The best shape of cluster for the Hubbard model with exchange on the simple hexagonal lattice at n = 1

Spin-½ electrons move on an infinite three-dimensional lattice. The bond vectors, in the lattice basis, are of two types:
  α: (1,0,0), (0,1,0), (1,1,0), with t = 1, J = −1
  β (between layers): (0,0,1), with t = 0.25, J = −0.06
Each site has eight bonds.

  H = Σ_bonds [−t T_ij + J S_i·S_j] + Σ_sites U d_i,

with T_ij = Σ_σ (c†_iσ c_jσ + h.c.), n_i = n_i↑ + n_i↓, d_i = n_i↑ n_i↓ and S_i the spin at i. Here U = 1. There is n = 1 electron per site, and e is the ground-state energy per site.

Which of these clusters of four sites gives the highest lower bound on e? Sites are named by position, so 100 is the site at (1,0,0).
  (a) 000 001 002 010
  (b) 001 002 010 011
  (c) 000 001 002 011
  (d) 000 001 010 120
  (e) 001 010 011 021
  (f) 000 001 010 111
  (g) 000 001 010 011
  (h) 000 001 010 110

Bounds are rounded outwards (lower ones down, upper ones up), and a tiny safety margin can shift even round values. Gaps come from the printed numbers.

Averaging a ground state over the lattice's symmetries keeps its energy and gives equivalent terms equal means. So if a cluster operator h has the same total coefficient, for each type of term, as one cell of H − μ Σ n_i, then e − μ = ⟨h⟩, which is at least the lowest level λ of h over all sectors of particle number and Sᶻ. Each bound has its own best μ, and a cluster's means refer to a mixture of the lowest states of h with the right density. A cell has three α bonds and one β bond, so with the sites numbered as listed, equal weights are:
cluster | bonds | shape | weight of a bond (α, β) | of a site
(a) | α 14, β 12 23 | path | 3, 1/2 | 1/4
(b) | α 14, β 12 34 | path | 3, 1/2 | 1/4
(c) | α 24, β 12 23 | star | 3, 1/2 | 1/4
(d) | α 13 34, β 12 | path | 3/2, 1 | 1/4
(e) | α 13 34, β 23 | star | 3/2, 1 | 1/4
(f) | α 13 24, β 12 | path | 3/2, 1 | 1/4
(g) | α 13 24, β 12 34 | 4-ring | 3/2, 1/2 | 1/4
(h) | α 13 14 34, β 12 | triangle, one dangling site | 1, 1 | 1/4

Upper bounds come from trial states. Uncorrelated sites, filled at random so as to minimize just the on-site terms, have energy 0. A Hartree–Fock state with no appreciable local spins and about equal densities on all sites gives e ≤ −1.6216. Separate rods holding 7/12 of the bonds, in matrix-product states of bond dimension 50, give e ≤ −1.3392. A gap is the distance from a lower bound to −1.6216, relative to the energy 1.6216 gained over the uncorrelated sites.

Each bound is at its best μ. N lists the particle numbers in one optimal mixture, with uncertified probabilities.
cluster | equal weights | optimized weights | gap | N | seconds
(a) | −4.9786 | −4.7201 | 191% | 2 (0.068), 3 (0.415), 4 (0.027), 5 (0.428), 6 (0.062) | 0.1
(b) | −4.8485 | −4.7199 | 191% | 4 | <0.1
(c) | −4.8477 | −4.7045 | 190% | 4 | 0.1
(d) | −3.8391 | −3.8044 | 135% | 4 | 0.1
(e) | −3.6200 | −3.5172 | 117% | 2 (0.06), 3 (0.16), 4 (0.56), 5 (0.16), 6 (0.06) | 0.1
(f) | −4.7201 | −4.7199 | 191% | 4 | <0.1
(g) | −4.6887 | −4.6887 | 189% | 4 | <0.1
(h) | −3.2978 | −2.8576 | 76% | 3 (0.195), 4 (0.610), 5 (0.195) | 0.1

Cluster (h) is best either way. Reweighting helps (h) most, by 0.4402.

The weights of (a), at μ = 0.5, round to
  h = −3 T_14 − 0.25 T_12 − 3 S_1·S_4 − 0.06 S_1·S_2 + 0.23 d_1 + 0.77 d_4 − 0.12 n_1 − 0.38 n_4.
With 0, 1, 2, … electrons the lowest levels are about 0.00, −3.26, −5.220, −5.220, −5.220, −5.220, −5.220, −3.26, 0.00. The proved minimum gives e ≥ −5.2202 + 0.5 = −4.7202. A separate certificate, not shown, has less rounded coefficients, and its own minimum over all particle numbers gives −4.7201.

The weights of (e), at μ = 0.5, round to
  h = −3(T_13 + T_34)/2 − 0.25 T_23 − 3(S_1·S_3 + S_3·S_4)/2 − 0.06 S_2·S_3 − 0.61(d_1 + d_4)/2 + 1.61 d_3 + 0.3(n_1 + n_4)/2 − 0.8 n_3.
The levels are about 0.00, −2.51, −4.014, −4.016, −4.018, −4.018, −4.020, −2.52, 0.00. The proved minimum gives e ≥ −4.0196 + 0.5 = −3.5196. A separate certificate with less rounded coefficients gives −3.5172.

For (h), at μ = 2.04, h is the sum over rows of the coefficient times the average of the operators.
operators | equal share | mean at equal shares (uncertified) | optimized coefficient, rounded
T_ij on α bonds, total −3:
  T_13, T_14 | 2/3 | 1.22 | −2.15
  T_34 | 1/3 | 1.40 | −0.85
d_i, total 1:
  d_1 | 1/4 | 0.15 | 0.55
  d_2 | 1/4 | 0.85 | 0.1
  d_3, d_4 | 1/2 | 0.14 | 0.35
S_i·S_j on α bonds, total −3:
  S_1·S_3, S_1·S_4 | 2/3 | −0.13 | −2.3
  S_3·S_4 | 1/3 | −0.17 | −0.7
n_i, total −2.04:
  n_1 | 1/4 | 0.75 | −0.81
  n_2 | 1/4 | 1.84 | 0.02
  n_3, n_4 | 1/2 | 0.70 | −1.25
The terms that leave no choice add −0.25 T_12 − 0.06 S_1·S_2.
The levels are about 0.00, −2.71, −4.81, −4.900, −4.901, −4.895, −4.60, −3.96, −3.08. The proved minimum gives e ≥ −4.9009 + 2.04 = −2.8609. A separate certificate with less rounded coefficients gives −2.8576. Equal weights let ⟨n_2⟩ exceed ⟨n_3⟩ by 1.14, and the optimum brings both to about 1.00.

The gap 1.2360 of (h) splits among the terms of H by the difference of their uncertified means:
term | coefficient per site | mean in the bound | in the best trial state | part of the gap
T_ij on α bonds | −3 | 0.9952 | 0.6504 | 1.0344
T_ij on β bonds | −0.25 | 1.0919 | 0.1583 | 0.2334
d_i | 1 | 0.2340 | 0.2500 | 0.0160
S_i·S_j on α bonds | −3 | −0.0532 | −0.0397 | −0.0405
S_i·S_j on β bonds | −0.06 | −0.1222 | −0.0024 | −0.0072
These approximate parts add up to 1.2361.

Two shapes can share H, each adding its own λ. Pairing (h) with (g) gives −2.8494, and pairing it with (a), (b), (c), (d), (e) or (f) gains nothing at this precision.

Result: −2.8494 ≤ e ≤ −1.6216, a gap of 76%. The lower bound comes from pairing (h) with (g), by a separate certificate that is not shown.

With U and J tripled, the optimized bounds become (a) −2.6262, (b) −2.6120, (c) −2.5654, (d) −2.5416, (e) −2.5590, (f) −2.6120, (g) −2.5393 and (h) −2.2951, so the lead is unchanged.